Energy bounds for the spin-1 XX–Ising chain with period-doubling bonds

An infinite chain has spins Sₙ of length 1 (ħ = 1). A bond of type A adds 0.5 (SˣₙSˣₙ₊₁ + SʸₙSʸₙ₊₁) to H, and one of type B adds SᶻₙSᶻₙ₊₁. The letters are those of the infinite word that A → AB, B → AA generates. Bound the ground-state energy per site, e.

Bounds are rounded outwards (lower ones down, upper ones up). Gaps come from the printed bounds.

The word begins ABAAABABABAAABAAABAAABAB. The letter counts transform by [[1, 2], [1, 0]], with leading eigenvalue 2, so A and B have frequencies 2/3 and 1/3. Counting longer words in the substituted ones gives theirs likewise. Share each term equally among the windows of three spins that hold it. H is the sum of the windows' operators, so e is at least the mean of their lowest levels.

bonds | frequency | operator | lowest level
AA | 1/3 | 0.25 (Sˣ₁Sˣ₂ + Sʸ₁Sʸ₂) + 0.25 (Sˣ₂Sˣ₃ + Sʸ₂Sʸ₃) | −√6/4 ≈ −0.6124
AB | 1/3 | 0.25 (Sˣ₁Sˣ₂ + Sʸ₁Sʸ₂) + 0.5 Sᶻ₂Sᶻ₃ | −√6/4 ≈ −0.6124
BA | 1/3 | 0.5 Sᶻ₁Sᶻ₂ + 0.25 (Sˣ₂Sˣ₃ + Sʸ₂Sʸ₃) | −√6/4 ≈ −0.6124

So e ≥ −0.6124.

On four spins equal shares give −0.6031. Shares may depend on the word, if they still add up along the chain. These optimized and rounded ones do better:

bonds | frequency | operator | lowest level
AAA | 1/6 | 0.1 (Sˣ₁Sˣ₂ + Sʸ₁Sʸ₂) + 0.3 (Sˣ₂Sˣ₃ + Sʸ₂Sʸ₃) + 0.1 (Sˣ₃Sˣ₄ + Sʸ₃Sʸ₄) | −0.5910
AAB | 1/6 | 0.1 (Sˣ₁Sˣ₂ + Sʸ₁Sʸ₂) + 0.18 (Sˣ₂Sˣ₃ + Sʸ₂Sʸ₃) + 0.12 Sᶻ₃Sᶻ₄ | −0.3750
ABA | 1/3 | 0.22 (Sˣ₁Sˣ₂ + Sʸ₁Sʸ₂) + 0.76 Sᶻ₂Sᶻ₃ + 0.22 (Sˣ₃Sˣ₄ + Sʸ₃Sʸ₄) | −0.9111
BAA | 1/6 | 0.12 Sᶻ₁Sᶻ₂ + 0.18 (Sˣ₂Sˣ₃ + Sʸ₂Sʸ₃) + 0.1 (Sˣ₃Sˣ₄ + Sʸ₃Sʸ₄) | −0.3750
BAB | 1/6 | 0.12 Sᶻ₁Sᶻ₂ + 0.06 (Sˣ₂Sˣ₃ + Sʸ₂Sʸ₃) + 0.12 Sᶻ₃Sᶻ₄ | −9√2/50 ≈ −0.2546

So e ≥ −0.5697.

On five spins equal shares give −0.5731. These optimized and rounded ones do better:

bonds | frequency | operator | lowest level
AAAB | 1/6 | 0 | 0
AABA | 1/6 | 0.25 (Sˣ₁Sˣ₂ + Sʸ₁Sʸ₂) + 0.35 (Sˣ₂Sˣ₃ + Sʸ₂Sʸ₃) + 0.5 Sᶻ₃Sᶻ₄ + 0.15 (Sˣ₄Sˣ₅ + Sʸ₄Sʸ₅) | −1.05393
ABAA | 1/6 | 0.15 (Sˣ₁Sˣ₂ + Sʸ₁Sʸ₂) + 0.5 Sᶻ₂Sᶻ₃ + 0.35 (Sˣ₃Sˣ₄ + Sʸ₃Sʸ₄) + 0.25 (Sˣ₄Sˣ₅ + Sʸ₄Sʸ₅) | −1.05393
ABAB | 1/6 | 0.15 (Sˣ₁Sˣ₂ + Sʸ₁Sʸ₂) + 0.5 Sᶻ₂Sᶻ₃ + 0.1 (Sˣ₃Sˣ₄ + Sʸ₃Sʸ₄) | −0.57328
BAAA | 1/6 | 0 | 0
BABA | 1/6 | 0.1 (Sˣ₂Sˣ₃ + Sʸ₂Sʸ₃) + 0.5 Sᶻ₃Sᶻ₄ + 0.15 (Sˣ₄Sˣ₅ + Sʸ₄Sʸ₅) | −0.57328

So e ≥ −0.5425.

From above, cut the chain into blocks in symmetrized ground states, so that cut bonds average to zero. For example, open blocks have ground energies −0.707 for A, −1.000 for B, −1.787 for AAA, −1.855 for AAB, −1.618 for ABA and −2.121 for BAB. Optimized cuts give e ≤ −0.450 for blocks of up to 2 spins, −0.485 for 4, −0.499 for 6, −0.509 for 8 and −0.512 for 10. With up to six, the main blocks are BAAAB (34% of the spins), AABAB (17%) and BABAA (17%). After 10 substitutions A and B become blocks of 1024 and 1024 spins that tile the chain with the frequencies of A and B. On them, matrix-product states of bond dimension 16 have energies of at most −541.904 and −541.904, so the mean energy over the mean length gives e ≤ −0.5292.

In the optimized lower bounds below, each window may pass to the next any operator on their common spins, which can beat the shares printed above. A gap is the distance to −0.5292, as a fraction of |e| ≈ 0.5292.

spins | words | equal shares | gap | optimized | gap | time
3 | 3 | −0.6124 | 16% | −0.584 | 10% | 0.2 s
4 | 5 | −0.6031 | 14% | −0.548 | 3.6% | 1 s
5 | 6 | −0.5731 | 8.3% | −0.5348 | 1.1% | 9 s

Hence −0.5348 ≤ e ≤ −0.5292. The lower bound comes from the optimized windows of five spins in this table, by a separate certificate that is not printed.